A gap from dropping squares of the density: one C–H σ bond and two lone pairs of [CH₂=N···CH₃···H]⁻ with C1 2.16 Å from N and 1.30 Å from H9

The reacting complex [CH₂=N···CH₃···H]⁻, with C1 2.16 Å from N and 1.30 Å from H9, in a straight line. We keep 6 electrons in 4 localized RHF/def2-SVP orbitals, and freeze the other 20. Filled in the mean field: 1 = sp(N), 2 = p(N), 3 = σ(C1–H9). Empty: 4 = σ*(C1–H9).
H = Σ h_pq E_pq + ½ Σ (pq|rs) (E_pq E_rs − δ_qr E_ps), where E_pq = a†_p↑ a_q↑ + a†_p↓ a_q↓. It is defined by these rounded integrals, in millihartree, with h_pq = h_qp and (pq|rs) = (qp|rs) = (rs|pq). Any others are small, and are set to zero.
h11 = −2517, h22 = −2125, h33 = −1629, h44 = −1198, h12 = −40, h13 = 60, h14 = −120, h23 = 58, h24 = −111, h34 = −136
(11|11) = 731, (11|22) = 575, (11|33) = 187, (11|44) = 251, (22|22) = 599, (22|33) = 180, (22|44) = 238, (33|33) = 589, (33|44) = 536, (44|44) = 567
(12|12) = 81, (13|13) = 2, (14|14) = 15, (23|23) = 3, (24|24) = 21, (34|34) = 141
(11|12) = −1, (11|13) = −11, (11|14) = 69, (11|23) = −8, (11|24) = 61, (11|34) = 43, (22|12) = −2, (22|13) = −9, (22|14) = 47, (22|23) = −6, (22|24) = 68, (22|34) = 40, (33|12) = 22, (33|13) = 11, (33|14) = −28, (33|23) = 3, (33|24) = −44, (33|34) = −31, (44|12) = 32, (44|13) = 3, (44|14) = −20, (44|23) = −7, (44|24) = −40, (44|34) = 34
(12|13) = −2, (12|14) = 10, (12|23) = −5, (12|34) = 8, (13|14) = −1, (13|23) = 2, (13|24) = −1, (13|34) = −13, (14|23) = −1, (14|24) = 14, (14|34) = 5, (23|24) = 1, (23|34) = −18

The aim is a proved window on the lowest singlet level, with a gap that comes from an operator below H whose levels can be written down. The exact low levels and their states were computed first, by diagonalization. No proof relies on them, but they were used to pose the problem, and help to choose where to start, which bounds to try or keep and when to stop. A ket such as |2u2d⟩ is the normalized, spin-adapted configuration with those occupations n1, n2, …, where u and d are single electrons that raise and lower the running spin by ½ (Condon–Shortley phases, creators in orbital order). Numbers are shown rounded, so 0.00 need not be exactly zero, and bounds are rounded outwards. Any number whose inputs aren't all shown comes from unrounded values, and a list of the lowest or largest may stop within a tie.

Setting up
E₁ ≤ E₂ ≤ … are the levels of H on the 10 singlet configurations of 6 electrons.
Measure energies from ⟨2220|H|2220⟩ = 2h11 + 2h22 + 2h33 + (11|11) + (22|22) + (33|33) + 4(11|22) + 4(11|33) + 4(22|33) − 2(12|12) − 2(13|13) − 2(23|23) = −2·2517 − 2·2125 − 2·1629 + 731 + 599 + 589 + 4·575 + 4·187 + 4·180 − 2·81 − 2·2 − 2·3 = −7027. The mean field of |2220⟩, F_pq = h_pq + Σ_r n_r [(pq|rr) − ½(pr|rq)], has F11 = −345, F22 = −100, F33 = −311, F44 = 675, F13 = 47 and F23 = 41, with the rest at most 1 in size.
The lowest diagonal energies:
  |2220⟩ at 0
  ⟨2u2d|H|2u2d⟩ = F44 − F22 − (22|44) + 2(24|24) = 675 + 100 − 238 + 2·21 = 579 (p(N) → σ*)
  ⟨22ud|H|22ud⟩ = F44 − F33 − (33|44) + 2(34|34) = 675 + 311 − 536 + 2·141 = 732 (σ → σ*)
  ⟨u22d|H|u22d⟩ = F44 − F11 − (11|44) + 2(14|14) = 675 + 345 − 251 + 2·15 = 799 (sp(N) → σ*)

A trial state for E₁
Let ψ be the normalized lowest state in a trial space of selected configurations, with the mean μ (an upper bound), the residual r = (H − μ)ψ and the variance σ² = |r|². Select |2220⟩. Then μ = 0.0 and σ² = 21000. Adding a configuration f, with residual r and Δ = H_ff − μ, should lower μ by the second-order gain √(Δ²/4 + r²) − Δ/2 ≈ r²/Δ. Each addition cancels its share of σ², but brings new residuals.
Candidates to add:
  |2202⟩ (σ² → σ*²): r = 141, Δ = 1266, gain 16, share 95%
Add it. Then μ = −15.5 and σ² = 1340. If the first level is E and the second is at least β > μ, then ⟨(H − E)(H − β)⟩ ≥ 0 gives Temple's bound E ≥ μ − σ²/(β − μ), whose last term is the loss.

Dropping every square
For any occupations ν, put ρ_pp = n_p − ν_p and, for p < q, ρ_pq = E_pq + E_qp. With a and b running over these pairs, H = c + Σ u_a ρ_a + W, where W = ½ Σ (a|b) ρ_a ρ_b and u_pq = h_pq + Σ_r [ν_r (pq|rr) − ½(pr|rq)]. Any part of W with a positive definite matrix is a sum of squares and can be dropped, as in Onsager's argument.
Take ν from |2220⟩, so that u_pq = F_pq + ½ Σ_r (ν_r − 1)(pr|rq):
  u11 = −345 + ½(731 + 81 + 2 − 15) = 54.5
  u22 = −100 + ½(81 + 599 + 3 − 21) = 231
  u33 = −311 + ½(2 + 3 + 589 − 141) = −84.5
  u44 = 675 + ½(15 + 21 + 141 − 567) = 480
  u14 = 0 + ½(69 − 13 + 20) = 38
  u24 = −1 + ½(10 + 68 − 18 + 40) = 49
  u34 = −1 + ½(−1 + 1 − 31 − 34) = −33.5
  u12 = −8.5, u13 = 42, u23 = 38.5
There W has the mean ½ Σ (pq|pq)⟨ρ_pq²⟩ = 15 + 21 + 141 = 177, so c = −177. The rounded matrix (a|b) is positive definite, by an exact check, once 0.5 is added to each (pq|pq) with p < q. As ρ_pq² ≤ 4, this shows that W ≥ −½·0.5·4·6 = −6. That leaves the one-electron operator −585 + Σ u_pq E_pq. Rotating the orbitals to diagonalize u turns its diagonal into 64.4, 228.3, −104.9 and 493.1. The lowest fillings in this sector:
  2220, one singlet: −585 + 2·64.42 + 2·228.34 − 2·104.87 = −209.2
  2121, one singlet: −209.2 − 228.3 + 493.1 = 55.6
  1221, one singlet: −209.2 − 64.4 + 493.1 = 219.5
So E₁ ≥ −210 and E₂ ≥ 55. With β = 55, E₁ ≥ −15.5 − 1340/70.5 = −34.6.

Keeping the Coulomb terms
For a diagonal bound, keep back C = ½κ Σ (pp|qq) ρ_pp ρ_qq − ½η Σ ρ_pp² from W, and borrow ½ε ρ_pq² for each p < q, with ε large enough that the rest is positive definite given Σ ρ_pp = 0. Since ρ_pq is at most m = 2 − |n_p + n_q − 2| in size, H is at least the diagonal B = c + Σ u_pp ρ_pp + C − Σ |u_pq| m − ½ε Σ m². Scan 21 pairs of κ and η. With β for level 2 of B, these rows have the best pair and some others:
  κ = 0 and η = 0: ε = 0.5, β = −146.5
  κ = 0.5 and η = 0: ε = 21, β = −56
  κ = 0.5 and η = 5: ε = 20.5, β = −59
  κ = 0.5 and η = 10: ε = 19.5, β = −60
  κ = 0.5 and η = 20: ε = 18.5, β = −66
  κ = 0.5 and η = 40: ε = 16, β = −76
  κ = 0.8 and η = 0: ε = 128.5, β = −382.5
With κ = 0.5 and η = 0, an exact check allows ε = 21, and B is lowest in this sector for these occupations:
  2220, one singlet: −177 + 0 + 0 − 241 − 126 = −544
  2121, one singlet: −177 + 249 + 172.5 − 216.5 − 84 = −56
  2211, one singlet: −177 + 564.5 + 21 − 234.5 − 84 = 90
So E₁ ≥ −544 and E₂ ≥ −56. With β = −56, which isn't above μ, there's no bound yet.

Giving the squares back to the lowest configurations
On |2220⟩, |2u2d⟩, |22ud⟩ and |u22d⟩, B is −544, −56, 90 and 154.5, whereas H_ff is 0, 579, 732 and 799. On the rest, B ≥ 522. Of six such sets of lowest configurations that were tried, this one best combines a wide gap with a small matrix.
Let i and j run over a model space, and on the span of the other configurations let H be at least a diagonal matrix with entries b_f > e. Completing the square in their amplitudes folds them into the effective Hamiltonian M_ij = H_ij − Σ_f H_if H_fj/(b_f − e) (Löwdin's partitioning). As H − e has no more negative eigenvalues than M − e, and M falls as e rises, level k is at least the lesser of e and M's k-th eigenvalue.
Fold into |2220⟩, |2u2d⟩, |22ud⟩ and |u22d⟩, with b_f = B_f and e = 450. This e is a round value near the best one, which was found numerically. The largest terms:
  |2202⟩: couplings 141, 25, 91, 18; H_ff = 1266, b_f − e = 232
  |2ud2⟩: couplings 0, 8, −21, 7; H_ff = 1125, b_f − e = 72.5
  |2022⟩: couplings 21, −154, −1.4, 0; H_ff = 1806, b_f − e = 243
  |u2d2⟩: couplings −7.1, 7, −21, 9; H_ff = 1344, b_f − e = 280
  |ud22⟩: couplings −20, 67, −2, 112; H_ff = 2076, b_f − e = 477
  |0222⟩: couplings 15, −14, 1.4, −126; H_ff = 2364, b_f − e = 717
Then:
  M11 = 0 − 141²/232 − 21²/243 − 20²/477 − … = −89
  M22 = 579 − 154²/243 − 67²/477 − 25²/232 − … = 468
  M33 = 732 − 91²/232 − 21²/72.5 − 21²/280 − … = 689
  M44 = 799 − 112²/477 − 126²/717 − 18²/232 − … = 748
  M13 = −1 − 141·91/232 − 7.1·21/280 + 21·1.4/243 + … = −57
M's lower triangle:
  |2220⟩: −89
  |2u2d⟩: −0.3, 468
  |22ud⟩: −57, −42, 689
  |u22d⟩: −4, −24, −44, 748
Its eigenvalues are −93, 457, 680 and 772. So E₂ ≥ 450. With β = 450, E₁ ≥ −15.51 − 1340/466 = −18.39.
Keeping squares within bonds was also tried, and gives β = −36 (computed), so it isn't used.

Improving the trial state for E₁
Candidates to add:
  |22ud⟩: r = −0.109·91 − 0.994·1.4 = −11.3, Δ = 748, gain 0.17, share 10%
  |2u2d⟩: r = −0.11·25.5 − 0.994·1.4 = −4.2, Δ = 595, gain 0.030, share 1%
  |2022⟩ (p(N)² → σ*²): r = 0.994·21 − 0.109·3 = 20.55, Δ = 1822, gain 0.23, share 31.5%
  |u2d2⟩ (sp(N) σ → σ*²): r = −0.994·7.1 − 0.11·52 = −12.8, Δ = 1360, gain 0.12, share 12%
  |ud22⟩ (sp(N) p(N) → σ*²): r = −0.994·19.8 + 0.11·2.8 = −19.4, Δ = 2092, gain 0.18, share 28%
  |0222⟩ (sp(N)² → σ*²): r = 0.994·15 − 0.11·2 = 14.7, Δ = 2380, gain 0.091, share 16%
Add all but |22ud⟩ and |2u2d⟩, the best four of these for the window. Then μ = −16.167 and σ² = 163. So E₁ ≥ −16.1666 − 162.6/466 = −16.516. Choosing by gain gives μ = −16.24795, σ² = 271, E₁ ≥ −16.830.

Result
The states that were shown but not kept give E₁ ≤ −16.247. So E₁ lies in [−16.516, −16.247], a window of 0.269. Diagonalization gives E₁ = −16.3815 and E₂ = 546 (computed).
Temple's loss with each β, for the states with σ² = 1340 and 163:
  no squares kept, β = 55: 19 and 2.3
  Coulomb terms, β = −56: no bound
  folding, β = 450: 2.9 and 0.35
  the exact E₂, β = 546: 2.4 and 0.29

A second case: 4 electrons in 3 orbitals of [CH₂=N···CH₃···H]⁻ with C1 1.57 Å from N and 2.27 Å from H9

The reacting complex [CH₂=N···CH₃···H]⁻, with C1 1.57 Å from N and 2.27 Å from H9, in a straight line. Bond lengths in Å: C1–H2 1.08. We keep 4 electrons in 3 localized RHF/def2-SVP orbitals, and freeze the other 22. Filled in the mean field: 1 = σ(C1–H2), 2 = s(H9). Empty: 3 = σ*(C1–H2).
Now H has these integrals:
h11 = −1661, h22 = −968, h33 = −754, h12 = −12, h13 = −11
(11|11) = 711, (11|22) = 235, (11|33) = 642, (22|22) = 493, (22|33) = 229, (33|33) = 635
(12|12) = 3, (13|13) = 153, (23|23) = 2
(11|12) = −18, (11|13) = 3, (11|23) = −7, (22|12) = 8, (22|13) = 4, (22|23) = 11, (33|12) = −14, (33|13) = −7, (33|23) = −6
(12|13) = −3, (12|23) = 1, (13|23) = −4

The aim is a proved window on the lowest singlet level, with a gap that comes from an operator below H whose levels can be written down. Again the exact levels and states were used to pose the problem, and help to choose where to start, which bounds to try or keep and when to stop.

Setting up
E₁ ≤ E₂ ≤ … are the levels of H on the 6 singlet configurations of 4 electrons.
Measure energies from ⟨220|H|220⟩ = 2h11 + 2h22 + (11|11) + (22|22) + 4(11|22) − 2(12|12) = −2·1661 − 2·968 + 711 + 493 + 4·235 − 2·3 = −3120. The mean field of |220⟩ has F11 = −483, F22 = −8, F33 = 833 and F12 = −22, with the rest at most 1 in size.
The lowest diagonal energies:
  |220⟩ at 0
  ⟨2ud|H|2ud⟩ = F33 − F22 − (22|33) + 2(23|23) = 833 + 8 − 229 + 2·2 = 616 (s(H9) → σ*)
  ⟨u2d|H|u2d⟩ = F33 − F11 − (11|33) + 2(13|13) = 833 + 483 − 642 + 2·153 = 980 (σ → σ*)
  ⟨ud2|H|ud2⟩ = 2F33 − F11 − F22 + (33|33) + (11|22) − 2(11|33) − 2(22|33) + (12|12) + (13|13) + (23|23) = 2·833 + 483 + 8 + 635 + 235 − 2·642 − 2·229 + 3 + 153 + 2 = 1443 (σ s(H9) → σ*²)
  |022⟩ at 1716

A trial state for E₁
Select |220⟩. Then μ = 0.0 and σ² = 23450.
Candidates to add:
  |022⟩ (σ² → σ*²): r = 153, Δ = 1716, gain 14, share 99.8%
Add it. Then μ = −13.5 and σ² = 86.4.

Dropping every square
Take ν from |220⟩, so that u_pq = F_pq + ½ Σ_r (ν_r − 1)(pr|rq):
  u11 = −483 + ½(711 + 3 − 153) = −202.5
  u22 = −8 + ½(3 + 493 − 2) = 239
  u33 = 833 + ½(153 + 2 − 635) = 593
  u12 = −25, u13 = 4.5, u23 = 7
There W has the mean ½ Σ (pq|pq)⟨ρ_pq²⟩ = 153 + 2 = 155, so c = −155. The matrix (a|b) is positive definite, by an exact check, so W ≥ 0. That leaves the one-electron operator −228 + Σ u_pq E_pq. Rotating the orbitals to diagonalize u turns its diagonal into −203.9, 240.3 and 593.2. The lowest fillings in this sector:
  220, one singlet: −228 − 2·203.94 + 2·240.3 = −155.3
  211, one singlet: −155.3 − 240.3 + 593.2 = 197.6
  202, one singlet: −155.3 − 2·240.3 + 2·593.16 = 550.4
So E₁ ≥ −156 and E₂ ≥ 197. With β = 197, E₁ ≥ −13.535 − 86.4/211 = −13.95.

Keeping squares within bonds
To keep more, split the orbitals into pieces, and keep back from W some squares within single pieces. Borrow ½ε ρ_pq² for each pair across pieces, with ε the least whole number that makes the rest positive definite given Σ ρ_pp = 0. For such a pair u ρ_pq − ½ε ρ_pq² ≥ −(|u| + ε) m, where m can be n_p + n_q, 2 or 4 − n_p − n_q, and we take these for ν_p + ν_q below, at and above 2. What remains is a sum of independent pieces, whose levels add.
The pieces are (1,3) and orbital 2. With nothing kept, ε = 0 and level 2 is β = 160, with three electrons in (1,3) and one electron in orbital 2. Each round scans a grid of multiples for each square, and a grid of changes to all of them at once. Each row is the best of one scan.
Changing these multiples of squares, with any others as they were (a negative one is borrowed):
  70ρ13²: ε = 1, β = 227
  150(ρ11 + ρ33)²: ε = 0, β = 310
  60ρ13² and 50(ρ11 + ρ33)²: ε = 0, β = 270
Keep 150(ρ11 + ρ33)². Level 2 then has three electrons in (1,3) and one electron in orbital 2.
Changing these multiples of squares:
  70ρ13²: ε = 2, β = 374
  100(ρ11 + ρ33)²: ε = 0, β = 260
  60ρ13² and 200(ρ11 + ρ33)²: ε = 1, β = 417
Keep 60ρ13² and 200(ρ11 + ρ33)². Level 2 then has three electrons in (1,3) and one electron in orbital 2.
Changing these multiples of squares:
  65ρ13²: ε = 1, β = 422
  150(ρ11 + ρ33)²: ε = 0, β = 370
  70ρ13² and 250(ρ11 + ρ33)²: ε = 5, β = 465
Keep 70ρ13² and 250(ρ11 + ρ33)². Level 2 then has three electrons in (1,3) and one electron in orbital 2. Another round finds nothing worth keeping.
Keeping 70ρ13² + 250(ρ11 + ρ33)², an exact check allows ε = 5. The pairs across pieces take c to −179 and the u_pp to −172.5, 269 and 593. Each piece's levels, for 0, 1, 2, … electrons:
  (1,3): 1345; 492, 1258; singlets 127, 1045, 1684 and triplet 765.5; 913, 1679; 2186
  orbital 2: −538; −269; 0
The lowest sums that can be a singlet:
  nothing excited: −179 + 127.3 + 0 = −51.7
  three electrons in (1,3) and one electron in orbital 2: −179 + 912.97 − 269 = 464.97
  the second singlet of (1,3): −179 + 1045.5 + 0 = 866.5
So E₁ ≥ −52 and E₂ ≥ 464. With β = 464, E₁ ≥ −13.5349 − 86.4/478 = −13.716.
Keeping the Coulomb terms was also tried, and gives β = 414.5 in the best try (computed), so it isn't used. Treating the lowest few configurations exactly was also tried, and gives β = 613 in the best try (computed), but the simpler bounds above are kept.

Improving the trial state for E₁
Candidates to add:
  |202⟩: r = 0.996·2 − 0.088·3 = 1.73, Δ = 1912, gain 0.0016, share 3%
  |ud2⟩: r = 0.996·5.66 + 0.088·39.6 = 9.1, Δ = 1457, gain 0.057, share 96%
Add |ud2⟩, the best one of these for the window. Then μ = −13.5920 and σ² = 5.07. So E₁ ≥ −13.5920 − 5.07/478 = −13.6027. Instead, |202⟩ gives μ = −13.5364, σ² = 84.64, E₁ ≥ −13.7137.

Result
So E₁ lies in [−13.6027, −13.592], a window of 0.0107. Diagonalization gives E₁ = −13.59489 and E₂ = 613 (computed).
Temple's loss with each β, for the states with σ² = 86.4 and 5.07:
  no squares kept, β = 197: 0.41 and 0.024
  squares within bonds, β = 464: 0.18 and 0.011
  the exact E₂, β = 613: 0.14 and 0.0081